Inner projections for two particles in a three-dimensional trap, with Rydberg-dressed repulsion

Two particles in ℝ³ have H = ½(p₁² + p₂² + r₁² + r₂²) + V in oscillator units, with V = 800/(64 + r⁶) at distance r. E is the second level with relative angular momentum 3 (as for polarized fermions) and an unexcited centre of mass.

Bounds are rounded outwards (lower ones down, upper ones up). Gaps come from the printed numbers.

Write the state as f(r) times the free r³ exp(−r²/4). On f, H = 6 + K + V, and means ⟨…⟩ have the weight r⁸ exp(−r²/2). Here Krᵏ = k rᵏ − k(k + 7) rᵏ⁻², so Kr² = −18 + 2r² and Kr³ = −30r + 3r³. Its levels are 0, 2, 4, 6, … ⟨Krᵏ⟩ = 0 and ⟨r⟩ = μ = (128/35)√(2/π) ≈ 2.917978 give ⟨r²⟩ = 9, ⟨r³⟩ = 10μ, ⟨r⁴⟩ = 99, ⟨r⁵⟩ = 120μ, ⟨r⁶⟩ = 1287, ⟨r⁷⟩ = 1680μ, ⟨r⁸⟩ = 19305, ⟨r⁹⟩ = 26880μ, ⟨r¹⁰⟩ = 328185, ⟨r¹¹⟩ = 483840μ and ⟨r¹²⟩ = 6235515.

Schwarz's inequality gives V ≥ |g⟩⟨g|/⟨g²/V⟩ for any g. Choosing g = (K − ε)f makes this weaker repulsion solvable: it lifts as many of K's levels above ε as the quadratic form G = ⟨fg⟩ + ⟨g²/V⟩ has negative directions. Try f = 1 − (1/9)r², with Kf = 2 − (2/9)r² and 1/V = (64 + r⁶)/800:
⟨f²⟩ = ⟨1 − (2/9)r² + (1/81)r⁴⟩ = 1 − 2 + 11/9 = 2/9
⟨(64 + r⁶)f²⟩ = ⟨64 − (128/9)r² + (64/81)r⁴ + r⁶ − (2/9)r⁸ + (1/81)r¹⁰⟩ = 9566/9.
So G = (4783/3600)(ε − 2)² − (2/9)(ε − 2), negative from 2.000 to 2.167. Hence E − 6 ≥ 2.167.

At ε = 3.362, one of two levels must be lifted:
f = 1 − 0.6319r² + 0.1527r³
g = 8.0122 − 4.581r + 0.8606478r² − 0.0552774r³
⟨fg⟩ ≈ −0.327627
⟨g²/V⟩ ≈ 0.327491.
G ≈ −0.000136 < 0, so E − 6 ≥ 3.362. Bazley's projection on 2, 3, 4, 8 and 16 of K's eigenfunctions gives 2.508, 3.271, 3.400, 3.420 and 3.43024.

Building f from the first n of 1, r², r³, …, with Rayleigh–Ritz in the same, encloses E − 6. Gaps are relative to V's shift of this level, about 1.43.
n | lower | upper | gap | time
3 | 3.36 | 3.49 | 9.1% | 0.21 s
4 | 3.379 | 3.444 | 4.5% | 0.11 s
6 | 3.4248 | 3.4310 | 0.43% | 20 ms
8 | 3.4284 | 3.4307 | 0.16% | 40 ms
12 | 3.43035 | 3.43052 | 0.012% | 70 ms
16 | 3.430494 | 3.430511 | 0.0012% | 0.12 s
24 | 3.43051009 | 3.43051037 | 2.0×10⁻⁵% | 0.27 s
So 9.43051009 ≤ E ≤ 9.43051037.